# A lower bound for every wave function made of electron pairs in fixed orbitals: 8 electrons in 8 orbitals of pyridazine with its C2–H8 bond stretched to 2.35 Å

Pyridazine (C₄H₄N₂, SMILES c1ccnnc1, with its heavy atoms numbered from the left), with its C2–H8 bond stretched from 1.08 to 2.35 Å. Bond lengths in Å: C1–C2 1.38; C2–C3, C1–C6 1.39; C3–N4, N5–C6 1.32; N4–N5 1.30. We keep 8 electrons in 8 localized RHF/6-31G* orbitals, and freeze the other 34. Filled in the mean field: 1 = σ(C2–H8), 2 = π(C1–C6–N5), 3 = π(C3–N4–N5), 4 = π(C1–C2–C3). Empty: 5 = π*(C2–C1–C6), 6 = π*(C2–C3–N4), 7 = π*(N4–N5–C6), 8 = σ*(C2–H8). Only h_pp and the Coulomb and exchange integrals are kept, as no others matter below.

H = Σ h_pq E_pq + ½ Σ (pq|rs) (E_pq E_rs − δ_qr E_ps), where E_pq = a†_p↑ a_q↑ + a†_p↓ a_q↓. It is defined by these rounded integrals, in millihartree, with h_pq = h_qp and (pq|rs) = (qp|rs) = (rs|pq). Any others are zero.
h11 = −2040, h22 = −2227, h33 = −2322, h44 = −2387, h55 = −1985, h66 = −1992, h77 = −1908, h88 = −1964
(11|11) = 435, (11|22) = 159, (11|33) = 169, (11|44) = 280, (11|55) = 256, (11|66) = 232, (11|77) = 156, (11|88) = 445, (22|22) = 415, (22|33) = 286, (22|44) = 261, (22|55) = 309, (22|66) = 249, (22|77) = 416, (22|88) = 170, (33|33) = 451, (33|44) = 262, (33|55) = 245, (33|66) = 397, (33|77) = 348, (33|88) = 182, (44|44) = 397, (44|55) = 382, (44|66) = 329, (44|77) = 249, (44|88) = 306, (55|55) = 443, (55|66) = 279, (55|77) = 280, (55|88) = 281, (66|66) = 457, (66|77) = 281, (66|88) = 252, (77|77) = 474, (77|88) = 169, (88|88) = 485
(14|14) = 9, (15|15) = 9, (16|16) = 6, (17|17) = 1, (18|18) = 174, (23|23) = 34, (24|24) = 30, (25|25) = 47, (26|26) = 24, (27|27) = 102, (34|34) = 27, (35|35) = 26, (36|36) = 87, (37|37) = 62, (45|45) = 85, (46|46) = 56, (47|47) = 27, (48|48) = 9, (56|56) = 35, (57|57) = 35, (58|58) = 9, (67|67) = 38, (68|68) = 6, (78|78) = 2

Proved bounds are rounded outwards, the gaps between them come from the printed numbers, and a number after “at most” is rounded up. Means, estimates and other approximate numbers below are rounded one at a time, so a list of them can miss its exact total in the last digit, and one that shows as zero may just be small.

Let E be the lowest energy of 8 electrons among states in which each of these orbitals is either empty or doubly occupied (seniority zero). They include perfect pairing, the antisymmetrized geminal power and pair coupled cluster in these orbitals, so a lower bound on E limits the expectation value of H in any of those wave functions.

## Pairs as hard-core bosons

Let b_p = a_p↓ a_p↑ and N_p = b_p†b_p, which is 0 or 1. The b of different orbitals commute, and b_p b_p† = 1 − N_p. On these states
H = Σ_p (2 h_pp + (pp|pp)) N_p + Σ_{p<q} (4 (pp|qq) − 2 K_pq) N_p N_q + Σ_{p<q} K_pq (b_p†b_q + b_q†b_p),
with K_pq = (pq|pq). Count departures from the mean-field state Φ by x_i = 1 − N_i for its filled orbitals and x_a = N_a for its empty ones. Then the first two sums are
D = −10786 + 1231 x1 + 1343 x2 + 1447 x3 + 1297 x4 + 907 x5 + 955 x6 + 950 x7 + 603 x8 + 636 x1x2 + 676 x1x3 + 1102 x1x4 − 1006 x1x5 − 916 x1x6 − 622 x1x7 − 1432 x1x8 + 1076 x2x3 + 984 x2x4 − 1142 x2x5 − 948 x2x6 − 1460 x2x7 − 680 x2x8 + 994 x3x4 − 928 x3x5 − 1414 x3x6 − 1268 x3x7 − 728 x3x8 − 1358 x4x5 − 1204 x4x6 − 942 x4x7 − 1206 x4x8 + 1046 x5x6 + 1050 x5x7 + 1106 x5x8 + 1048 x6x7 + 996 x6x8 + 672 x7x8

## A trial state

Moving a pair from i to a raises D by some Δ. If that were the only excitation, it would have the amplitude −t, with t = K/(Δ/2 + √(Δ²/4 + K²)), and would lower the energy by K t. These are the main ones. Of the 14 excitations with a nonzero K, we keep only the ten with the largest t.

| i → a | K | Δ | t | K t |
| --- | --- | --- | --- | --- |
| 1 → 8 | 174 | 402 | 0.373 | 64.9 |
| 2 → 5 | 47 | 1108 | 0.042 | 2.0 |
| 2 → 6 | 24 | 1350 | 0.018 | 0.4 |
| 2 → 7 | 102 | 833 | 0.121 | 12.3 |
| 3 → 5 | 26 | 1426 | 0.018 | 0.5 |
| 3 → 6 | 87 | 988 | 0.087 | 7.6 |
| 3 → 7 | 62 | 1129 | 0.055 | 3.4 |
| 4 → 5 | 85 | 846 | 0.0995 | 8.5 |
| 4 → 6 | 56 | 1048 | 0.053 | 3.0 |
| 4 → 7 | 27 | 1305 | 0.021 | 0.6 |

Tuning the amplitudes numerically for the lowest energy gives
ψ = exp(−0.37 b8†b1 − 0.04 b5†b2 − 0.01 b6†b2 − 0.12 b7†b2 − 0.01 b5†b3 − 0.08 b6†b3 − 0.05 b7†b3 − 0.1 b5†b4 − 0.05 b6†b4 − 0.01 b7†b4) Φ.
Summing exactly over its 40 configurations gives ⟨x⟩ ≈ (0.120, 0.016, 0.009, 0.012, 0.012, 0.009, 0.017, 0.120). D has the mean −10703.68 and the hops −182.38, both rounded up, so E ≤ −10886.0.

## A nearly linear bound on D

The squares will need a positive multiple of each x, so first get rid of most of D's products. They are large, but they are nearly those of the square of the total charge. With y_i = −x_i and y_a = x_a, the sum Σ y is zero, so we may subtract (Σ λ_p y_p)(Σ y). That takes λ_p + λ_q from the coefficient of each y_p y_q, and λ_p from that of x_p, as x² = x. If every y_p y_q had the same coefficient, taking each λ to be half of it would remove them all. In general we tune the λ numerically for the best final bound, together with the bounds on the products that remain. That tuning allows the square of any combination of the b, or of the b†, and not only the simpler squares in the next section. Tuning the λ, with general squares and nothing rounded, reaches a lower bound of about −10912.1 (computed, not proved). With
λ = (289, 347, 387, 637, 717, 627, 333, 369),
D = −10786 + 942 x1 + 996 x2 + 1060 x3 + 660 x4 + 190 x5 + 328 x6 + 617 x7 + 234 x8 + 176 x1x4 − 774 x1x8 + 342 x2x3 − 78 x2x5 + 26 x2x6 − 780 x2x7 + 36 x2x8 − 30 x3x4 + 176 x3x5 − 400 x3x6 − 548 x3x7 + 28 x3x8 − 4 x4x5 + 60 x4x6 + 28 x4x7 − 200 x4x8 − 298 x5x6 + 20 x5x8 + 88 x6x7 − 30 x7x8
Keep each positive product k_ia x_i x_a whose filled and empty orbitals are joined by a hop, and drop the other positive products. Bound each negative one by its own x, using x_p (1 − x_q) ≥ 0:
−774 x1x8 ≥ −529 x1 − 245 x8, −78 x2x5 ≥ −42 x2 − 36 x5, −780 x2x7 ≥ −538 x2 − 242 x7, −30 x3x4 ≥ −17 x3 − 13 x4, −400 x3x6 ≥ −257 x3 − 143 x6, −548 x3x7 ≥ −343 x3 − 205 x7, −4 x4x5 ≥ −4 x5, −200 x4x8 ≥ −200 x4, −298 x5x6 ≥ −139 x5 − 159 x6, −30 x7x8 ≥ −30 x7
That leaves
D ≥ −10786 + 413 x1 + 416 x2 + 443 x3 + 447 x4 + 11 x5 + 26 x6 + 140 x7 − 11 x8 + 26 x2x6 + 176 x3x5 + 60 x4x6 + 28 x4x7

## Squares that vanish to first order

To first order in its amplitudes, a state like ψ is annihilated by B_i = b_i† + Σ_a t_ia b_a† and by B_a = b_a + Σ_i t_ia b_i. Subtract Σ z_p B_p†B_p from H. Subtract the square of b_i†b_a + t_ia too, with the weight k_ia, which uses up a kept product and costs k_ia t_ia². That removes the hop between i and a exactly if t_ia = K_ia/(z_i + z_a + k_ia). The squares of the B also contain z_p x_p + r_p (1 − x_p), where r_p = Σ_q z_q t_pq², which we round up, and the r are what lowers the bound. A hop c between two filled or two empty orbitals becomes a square when |c| (x_p + x_q) is added, so that is taken from the x too. The z should be as large as all this allows. Subtracting μ Σ y trades the filled orbitals' coefficients against the empty ones'. The numerically tuned value μ = −212 leaves room for
z = (226, 177, 203, 203, 177, 192, 305, 222)
B1 = b1† + (9/403) b5† + (6/418) b6† + (1/531) b7† + (174/448) b8†
B2 = b2† + (47/354) b5† + (24/395) b6† + (102/482) b7†
B3 = b3† + (26/556) b5† + (87/395) b6† + (62/508) b7†
B4 = b4† + (85/380) b5† + (56/455) b6† + (27/536) b7† + (9/425) b8†
B5 = b5 + (9/403) b1 + (47/354) b2 + (26/556) b3 + (85/380) b4
B6 = b6 + (6/418) b1 + (24/395) b2 + (87/395) b3 + (56/455) b4
B7 = b7 + (1/531) b1 + (102/482) b2 + (62/508) b3 + (27/536) b4
B8 = b8 + (174/448) b1 + (9/425) b4

The squares' cross terms also change the hops between two filled or two empty orbitals, to c = K_pq − Σ_s z_s t_ps t_qs. The table below adds up their unrounded sizes for each orbital, and rounds up. The c are about
−0.8 for 1–2, −0.9 for 1–3, 5.9 for 1–4, 22.5 for 2–3, 20.1 for 2–4, 18.1 for 3–4, 25.8 for 5–6, 26.6 for 5–7, 6.1 for 5–8, 29.0 for 6–7, 4.2 for 6–8, 1.6 for 7–8

| orbital | coefficient of x, with μ | z | r | sizes of its leftover hops | what is left |
| --- | --- | --- | --- | --- | --- |
| 1 | 201 | 226 | 33.62 | 7.6 | 1.02 |
| 2 | 204 | 177 | 17.49 | 43.4 | 1.09 |
| 3 | 231 | 203 | 14.25 | 41.4 | 0.85 |
| 4 | 235 | 203 | 12.64 | 44.1 | 0.54 |
| 5 | 223 | 177 | 13.84 | 58.5 | 1.34 |
| 6 | 238 | 192 | 13.63 | 59.1 | 0.53 |
| 7 | 352 | 305 | 11.47 | 57.2 | 1.27 |
| 8 | 201 | 222 | 34.19 | 12 | 1.19 |

No leftover is negative. The terms k t² add up to at most 1.47. Hence E ≥ −10786 − 33.62 − 17.49 − 14.25 − 12.64 − 13.84 − 13.63 − 11.47 − 34.19 − 1.47 = −10938.6.

The lower bound is at most 52.6 below the upper bound. Evaluating each nonnegative part in ψ shows where that slack lies.

| part | slack |
| --- | --- |
| the squares for the filled orbitals | 13.8 |
| the squares for the empty orbitals | 14.9 |
| the squares for the leftover hops | 7.8 |
| the squares of the b_i†b_a + t | 0.7 |
| the products that were dropped or bounded | 14.9 |
| the leftover terms in x, and rounding | 0.4 |
| rounding of the total and of the rows above | 0.1 |

## Putting the other hops to work

A hop K between two filled or two empty orbitals was paid for by the plain square of b_p + b_q or its adjoint, which doesn't vanish on ψ. Use the square of B_p + B_q instead. It pays for part of the main hops as well, and should win back up to about K Σ_s (t_ps + t_qs)².

| hop | K | estimated gain |
| --- | --- | --- |
| 1–4 | 9 | 2.2 |
| 2–3 | 34 | 7.6 |
| 2–4 | 30 | 6.9 |
| 3–4 | 27 | 6.0 |
| 5–6 | 35 | 8.1 |
| 5–7 | 35 | 7.8 |
| 5–8 | 9 | 2.2 |
| 6–7 | 38 | 8.4 |
| 6–8 | 6 | 1.4 |
| 7–8 | 2 | 0.4 |

Do this for 1–4, 2–3, 2–4, 3–4, 5–6, 5–7, 5–8, 6–7, 6–8 and 7–8. So subtract Σ Z_pq B_p†B_q, where the matrix Z has z on its diagonal and these K off it, and is positive definite. The amplitudes must now solve Σ_j Z_ij t_ja + Σ_b t_ib Z_ba + k_ia t_ia = K_ia, and r_p = Σ t_pq Z_qs t_sp. With μ = −204, take
z = (237, 210, 234, 237, 211, 226, 341, 223)
B1 = b1† + 0.0086 b5† + 0.0058 b6† − 0.0007 b7† + 0.3779 b8†
B2 = b2† + 0.0825 b5† + 0.0132 b6† + 0.1729 b7† − 0.003 b8†
B3 = b3† + 0.0152 b5† + 0.1751 b6† + 0.0843 b7† − 0.0032 b8†
B4 = b4† + 0.1751 b5† + 0.0841 b6† + 0.0168 b7† + 0.008 b8†
B5 = b5 + 0.0086 b1 + 0.0825 b2 + 0.0152 b3 + 0.1751 b4
B6 = b6 + 0.0058 b1 + 0.0132 b2 + 0.1751 b3 + 0.0841 b4
B7 = b7 − 0.0007 b1 + 0.1729 b2 + 0.0843 b3 + 0.0168 b4
B8 = b8 + 0.3779 b1 − 0.003 b2 − 0.0032 b3 + 0.008 b4

The squares' cross terms also change the hops between two filled or two empty orbitals, to c = K_pq − Z_pq − Σ t_ps Z_su t_uq. The table below adds up their unrounded sizes for each orbital, and rounds up. The c are about
−0.4 for 1–2, −0.6 for 1–3, −2.0 for 1–4, −7.8 for 2–3, −6.3 for 2–4, −6.4 for 3–4, −6.0 for 5–6, −5.7 for 5–7, −1.6 for 5–8, −6.0 for 6–7, −0.8 for 6–8, 0.1 for 7–8

| orbital | coefficient of x, with μ | z | r | sizes of its leftover hops | what is left |
| --- | --- | --- | --- | --- | --- |
| 1 | 209 | 237 | 31.96 | 3 | 0.96 |
| 2 | 212 | 210 | 12.92 | 14.5 | 0.42 |
| 3 | 239 | 234 | 10.8 | 14.8 | 1 |
| 4 | 243 | 237 | 9.56 | 14.7 | 0.86 |
| 5 | 215 | 211 | 9.9 | 13.3 | 0.6 |
| 6 | 230 | 226 | 9.93 | 12.9 | 1.03 |
| 7 | 344 | 341 | 9.25 | 11.9 | 0.35 |
| 8 | 193 | 223 | 33.92 | 2.6 | 1.32 |

No leftover is negative. Rounding the amplitudes leaves hops between filled and empty orbitals whose sizes add up to at most 0.26. The terms k t² add up to at most 0.48. Hence E ≥ −10786 − 31.96 − 12.92 − 10.8 − 9.56 − 9.9 − 9.93 − 9.25 − 33.92 − 0.26 − 0.48 = −10914.98.

The lower bound is at most 29.0 below the upper bound. Evaluating each nonnegative part in ψ shows where that slack lies.

| part | slack |
| --- | --- |
| the squares for the filled orbitals | 5.8 |
| the squares for the empty orbitals | 6.2 |
| the squares for the leftover hops | 1.2 |
| the squares of the b_i†b_a + t | 0.1 |
| the products that were dropped or bounded | 14.9 |
| the leftover terms in x, and rounding | 0.6 |
| rounding of the total and of the rows above | 0.2 |

## Testing a natural-orbital functional

Piris's functional PNOF7 prescribes the means of x_p x_q and b_p†b_q directly, without a wave function. Pair the orbitals as 1–8, 2–7, 3–6 and 4–5, and let φ_p = √(⟨x_p⟩(1 − ⟨x_p⟩)). The two orbitals of a pair are excited together, with ⟨b_i†b_a⟩ = −φ_i. Orbitals of different pairs are excited independently, and yet have ⟨b_p†b_q⟩ = −φ_p φ_q. With ⟨x⟩ = 0.129, 0.028, 0.019 and 0.025 for the pairs, which is near its minimum, and 0 for any other orbital, its energy is about −10897.2. That is above the proved bound, so this test doesn't rule these means out.

## Result

So, rounding outwards, −10915.0 ≤ E ≤ −10886.0 is proved for this Hamiltonian. The window is 29.0 millihartree wide, against the 100 by which the upper bound lies below the mean-field determinant. Diagonalizing in floating point gives E ≈ −10886.2, which isn't part of the proof.

# The same method for 8 electrons in 8 orbitals of pyridazine with its C2–H8 bond stretched to 1.20 Å

Pyridazine (C₄H₄N₂, SMILES c1ccnnc1, with its heavy atoms numbered from the left), with its C2–H8 bond stretched from 1.08 to 1.20 Å. Bond lengths in Å: C1–C2 1.38; C2–C3, C1–C6 1.39; C3–N4, N5–C6 1.32; N4–N5 1.30. We keep 8 electrons in 8 localized RHF/6-31G* orbitals, and freeze the other 34. Filled in the mean field: 1 = σ(C2–H8), 2 = π(C1–C6–N5), 3 = π(C3–N4–N5), 4 = π(C1–C2–C3). Empty: 5 = π*(C1–C2–C3), 6 = π*(C3–N4–N5), 7 = π*(C1–C6–N5), 8 = σ*(C2–H8). Only h_pp and the Coulomb and exchange integrals are kept, as no others matter below.

H = Σ h_pq E_pq + ½ Σ (pq|rs) (E_pq E_rs − δ_qr E_ps), where E_pq = a†_p↑ a_q↑ + a†_p↓ a_q↓. It is defined by these rounded integrals, in millihartree, with h_pq = h_qp and (pq|rs) = (qp|rs) = (rs|pq). Any others are zero.
h11 = −2758, h22 = −2253, h33 = −2349, h44 = −2496, h55 = −2206, h66 = −1993, h77 = −1889, h88 = −2015
(11|11) = 660, (11|22) = 179, (11|33) = 193, (11|44) = 349, (11|55) = 385, (11|66) = 208, (11|77) = 187, (11|88) = 623, (22|22) = 415, (22|33) = 286, (22|44) = 260, (22|55) = 263, (22|66) = 287, (22|77) = 423, (22|88) = 182, (33|33) = 448, (33|44) = 261, (33|55) = 263, (33|66) = 448, (33|77) = 278, (33|88) = 196, (44|44) = 393, (44|55) = 407, (44|66) = 275, (44|77) = 273, (44|88) = 350, (55|55) = 443, (55|66) = 280, (55|77) = 279, (55|88) = 388, (66|66) = 474, (66|77) = 281, (66|88) = 210, (77|77) = 457, (77|88) = 190, (88|88) = 637
(14|14) = 15, (15|15) = 25, (16|16) = 1, (18|18) = 161, (23|23) = 34, (24|24) = 30, (25|25) = 31, (26|26) = 38, (27|27) = 102, (34|34) = 27, (35|35) = 28, (36|36) = 116, (37|37) = 31, (45|45) = 98, (46|46) = 35, (47|47) = 33, (48|48) = 11, (56|56) = 36, (57|57) = 36, (58|58) = 20, (67|67) = 38, (68|68) = 1

Let E be the lowest energy of 8 electrons among states in which each of these orbitals is either empty or doubly occupied (seniority zero).

## Pairs as hard-core bosons

On these states
H = Σ_p (2 h_pp + (pp|pp)) N_p + Σ_{p<q} (4 (pp|qq) − 2 K_pq) N_p N_q + Σ_{p<q} K_pq (b_p†b_q + b_q†b_p),
with K_pq = (pq|pq). Count departures from the mean-field state Φ by x_i = 1 − N_i for its filled orbitals and x_a = N_a for its empty ones. Then the first two sums are
D = −11896 + 2002 x1 + 1319 x2 + 1412 x3 + 1263 x4 + 939 x5 + 980 x6 + 991 x7 + 1667 x8 + 716 x1x2 + 772 x1x3 + 1366 x1x4 − 1490 x1x5 − 830 x1x6 − 748 x1x7 − 2170 x1x8 + 1076 x2x3 + 980 x2x4 − 990 x2x5 − 1072 x2x6 − 1488 x2x7 − 728 x2x8 + 990 x3x4 − 996 x3x5 − 1560 x3x6 − 1050 x3x7 − 784 x3x8 − 1432 x4x5 − 1030 x4x6 − 1026 x4x7 − 1378 x4x8 + 1048 x5x6 + 1044 x5x7 + 1512 x5x8 + 1048 x6x7 + 838 x6x8 + 760 x7x8

## A trial state

Of the 13 excitations with a nonzero K, we keep only the ten with the largest t.

| i → a | K | Δ | t | K t |
| --- | --- | --- | --- | --- |
| 1 → 8 | 161 | 1499 | 0.106 | 17.1 |
| 2 → 5 | 31 | 1268 | 0.0244 | 0.8 |
| 2 → 6 | 38 | 1227 | 0.031 | 1.2 |
| 2 → 7 | 102 | 822 | 0.1222 | 12.5 |
| 3 → 5 | 28 | 1355 | 0.021 | 0.6 |
| 3 → 6 | 116 | 832 | 0.137 | 15.9 |
| 3 → 7 | 31 | 1353 | 0.023 | 0.7 |
| 4 → 5 | 98 | 770 | 0.125 | 12.3 |
| 4 → 6 | 35 | 1213 | 0.029 | 1.0 |
| 4 → 7 | 33 | 1228 | 0.027 | 0.9 |

Tuning the amplitudes numerically for the lowest energy gives
ψ = exp(−0.11 b8†b1 − 0.02 b5†b2 − 0.02 b6†b2 − 0.12 b7†b2 − 0.01 b5†b3 − 0.13 b6†b3 − 0.02 b7†b3 − 0.12 b5†b4 − 0.02 b6†b4 − 0.02 b7†b4) Φ.
Summing exactly over its 40 configurations gives ⟨x⟩ ≈ (0.012, 0.015, 0.017, 0.015, 0.015, 0.017, 0.015, 0.012). D has the mean −11839.0 and the hops −117.2, both rounded up, so E ≤ −11956.2.

## A nearly linear bound on D

With y_i = −x_i and y_a = x_a, the sum Σ y is zero, so we may subtract (Σ λ_p y_p)(Σ y). Tuning the λ, with general squares and nothing rounded, reaches a lower bound of about −11990.9 (computed, not proved). With
λ = (358, 358, 414, 622, 640, 472, 404, 370),
D = −11896 + 1644 x1 + 961 x2 + 998 x3 + 641 x4 + 299 x5 + 508 x6 + 587 x7 + 1297 x8 + 386 x1x4 − 492 x1x5 + 14 x1x7 − 1442 x1x8 + 304 x2x3 + 8 x2x5 − 242 x2x6 − 726 x2x7 − 46 x3x4 + 58 x3x5 − 674 x3x6 − 232 x3x7 − 170 x4x5 + 64 x4x6 − 386 x4x8 − 64 x5x6 + 502 x5x8 + 172 x6x7 − 4 x6x8 − 14 x7x8
Keep each positive product k_ia x_i x_a whose filled and empty orbitals are joined by a hop, and drop the other positive products. Bound each negative one by its own x, using x_p (1 − x_q) ≥ 0:
−492 x1x5 ≥ −367 x1 − 125 x5, −1442 x1x8 ≥ −491 x1 − 951 x8, −242 x2x6 ≥ −158 x2 − 84 x6, −726 x2x7 ≥ −352 x2 − 374 x7, −46 x3x4 ≥ −24 x3 − 22 x4, −674 x3x6 ≥ −454 x3 − 220 x6, −232 x3x7 ≥ −95 x3 − 137 x7, −170 x4x5 ≥ −80 x4 − 90 x5, −386 x4x8 ≥ −90 x4 − 296 x8, −64 x5x6 ≥ −33 x5 − 31 x6, −4 x6x8 ≥ −4 x8, −14 x7x8 ≥ −7 x7 − 7 x8
That leaves
D ≥ −11896 + 786 x1 + 451 x2 + 425 x3 + 449 x4 + 51 x5 + 173 x6 + 69 x7 + 39 x8 + 8 x2x5 + 58 x3x5 + 64 x4x6

## Squares that vanish to first order

Subtract Σ z_p B_p†B_p from H. Subtract the square of b_i†b_a + t_ia too, with the weight k_ia, which uses up a kept product and costs k_ia t_ia². That removes the hop between i and a exactly if t_ia = K_ia/(z_i + z_a + k_ia). The numerically tuned value μ = −203 leaves room for
z = (578, 216, 196, 207, 196, 326, 226, 247)
B1 = b1† + (25/774) b5† + (1/904) b6† + (161/825) b8†
B2 = b2† + (31/420) b5† + (38/542) b6† + (102/442) b7†
B3 = b3† + (28/450) b5† + (116/522) b6† + (31/422) b7†
B4 = b4† + (98/403) b5† + (35/597) b6† + (33/433) b7† + (11/454) b8†
B5 = b5 + (25/774) b1 + (31/420) b2 + (28/450) b3 + (98/403) b4
B6 = b6 + (1/904) b1 + (38/542) b2 + (116/522) b3 + (35/597) b4
B7 = b7 + (102/442) b2 + (31/422) b3 + (33/433) b4
B8 = b8 + (161/825) b1 + (11/454) b4

The squares' cross terms also change the hops between two filled or two empty orbitals, to c = K_pq − Σ_s z_s t_ps t_qs. The table below adds up their unrounded sizes for each orbital, and rounds up. The c are about
−0.5 for 1–2, −0.5 for 1–3, 12.3 for 1–4, 24.2 for 2–3, 21.2 for 2–4, 18.5 for 3–4, 29.2 for 5–6, 27.6 for 5–7, 15.1 for 5–8, 30.4 for 6–7, 0.6 for 6–8, −0.4 for 7–8

| orbital | coefficient of x, with μ | z | r | sizes of its leftover hops | what is left |
| --- | --- | --- | --- | --- | --- |
| 1 | 583 | 578 | 9.62 | 13.3 | 1.32 |
| 2 | 248 | 216 | 14.71 | 45.9 | 0.81 |
| 3 | 222 | 196 | 18.08 | 43.2 | 0.88 |
| 4 | 246 | 207 | 14.17 | 52 | 1.17 |
| 5 | 254 | 196 | 14.78 | 72 | 0.78 |
| 6 | 376 | 326 | 11.46 | 60.2 | 1.26 |
| 7 | 272 | 226 | 13.77 | 58.4 | 1.37 |
| 8 | 242 | 247 | 22.14 | 16.2 | 0.94 |

No leftover is negative. The terms k t² add up to at most 0.49. Hence E ≥ −11896 − 9.62 − 14.71 − 18.08 − 14.17 − 14.78 − 11.46 − 13.77 − 22.14 − 0.49 = −12015.22.

The lower bound is at most 59.1 below the upper bound.

| part | slack |
| --- | --- |
| the squares for the filled orbitals | 15.6 |
| the squares for the empty orbitals | 14.4 |
| the squares for the leftover hops | 7.0 |
| the squares of the b_i†b_a + t | 0.3 |
| the products that were dropped or bounded | 21.5 |
| the leftover terms in x, and rounding | 0.2 |
| rounding of the total and of the rows above | 0.1 |

## Putting the other hops to work

A hop K between two filled or two empty orbitals was paid for by the plain square of b_p + b_q or its adjoint, which doesn't vanish on ψ. Use the square of B_p + B_q instead.

| hop | K | estimated gain |
| --- | --- | --- |
| 1–4 | 15 | 2.0 |
| 2–3 | 34 | 6.7 |
| 2–4 | 30 | 6.4 |
| 3–4 | 27 | 5.3 |
| 5–6 | 36 | 7.0 |
| 5–7 | 36 | 7.7 |
| 5–8 | 20 | 2.7 |
| 6–7 | 38 | 7.5 |
| 6–8 | 1 | 0.1 |

Do this for 1–4, 2–3, 2–4, 3–4, 5–6, 5–7, 5–8 and 6–7, and skip any hop whose estimate is under 5% of the largest. So subtract Σ Z_pq B_p†B_q, where the matrix Z has z on its diagonal and these K off it, and is positive definite. The amplitudes must now solve Σ_j Z_ij t_ja + Σ_b t_ib Z_ba + k_ia t_ia = K_ia, and r_p = Σ t_pq Z_qs t_sp. With μ = −189, take
z = (602, 260, 237, 256, 237, 360, 258, 244)
B1 = b1† + 0.022 b5† − 0.0002 b6† − 0.0015 b7† + 0.1896 b8†
B2 = b2† + 0.0325 b5† + 0.0362 b6† + 0.1878 b7† − 0.0017 b8†
B3 = b3† + 0.0262 b5† + 0.1873 b6† + 0.0315 b7† − 0.0015 b8†
B4 = b4† + 0.1895 b5† + 0.0304 b6† + 0.0361 b7† + 0.0089 b8†
B5 = b5 + 0.022 b1 + 0.0325 b2 + 0.0262 b3 + 0.1895 b4
B6 = b6 − 0.0002 b1 + 0.0362 b2 + 0.1873 b3 + 0.0304 b4
B7 = b7 − 0.0015 b1 + 0.1878 b2 + 0.0315 b3 + 0.0361 b4
B8 = b8 + 0.1896 b1 − 0.0017 b2 − 0.0015 b3 + 0.0089 b4

The squares' cross terms also change the hops between two filled or two empty orbitals, to c = K_pq − Z_pq − Σ t_ps Z_su t_uq. The table below adds up their unrounded sizes for each orbital, and rounds up. The c are about
−0.3 for 1–2, −0.3 for 1–3, −2.1 for 1–4, −6.0 for 2–3, −5.5 for 2–4, −5.4 for 3–4, −4.4 for 5–6, −5.0 for 5–7, −3.5 for 5–8, −5.1 for 6–7, 0.9 for 6–8, 0.0 for 7–8

| orbital | coefficient of x, with μ | z | r | sizes of its leftover hops | what is left |
| --- | --- | --- | --- | --- | --- |
| 1 | 597 | 602 | 9.06 | 2.8 | 1.26 |
| 2 | 262 | 260 | 10.87 | 11.8 | 1.07 |
| 3 | 236 | 237 | 13.91 | 11.7 | 1.21 |
| 4 | 260 | 256 | 10.26 | 13 | 1.26 |
| 5 | 240 | 237 | 10.75 | 12.9 | 0.85 |
| 6 | 362 | 360 | 9.73 | 10.5 | 1.23 |
| 7 | 258 | 258 | 10.61 | 10.2 | 0.41 |
| 8 | 228 | 244 | 21.72 | 4.5 | 1.22 |

No leftover is negative. Rounding the amplitudes leaves hops between filled and empty orbitals whose sizes add up to at most 0.25. The terms k t² add up to at most 0.11. Hence E ≥ −11896 − 9.06 − 10.87 − 13.91 − 10.26 − 10.75 − 9.73 − 10.61 − 21.72 − 0.25 − 0.11 = −11993.27.

The lower bound is at most 37.1 below the upper bound.

| part | slack |
| --- | --- |
| the squares for the filled orbitals | 8.1 |
| the squares for the empty orbitals | 6.1 |
| the squares for the leftover hops | 0.9 |
| the squares of the b_i†b_a + t | 0.1 |
| the products that were dropped or bounded | 21.5 |
| the leftover terms in x, and rounding | 0.4 |

## Testing a natural-orbital functional

Piris's functional PNOF7 prescribes the means of x_p x_q and b_p†b_q directly, without a wave function. Pair the orbitals as 1–8, 2–7, 3–6 and 4–5, and let φ_p = √(⟨x_p⟩(1 − ⟨x_p⟩)). With ⟨x⟩ = 0.013, 0.031, 0.035 and 0.035 for the pairs, which is near its minimum, and 0 for any other orbital, its energy is about −11974.2. That is above the proved bound, so this test doesn't rule these means out.

## Result

So, rounding outwards, −11993.3 ≤ E ≤ −11956.2 is proved for this Hamiltonian. The window is 37.1 millihartree wide, against the 60.2 by which the upper bound lies below the mean-field determinant. Diagonalizing in floating point gives E ≈ −11956.7, which isn't part of the proof.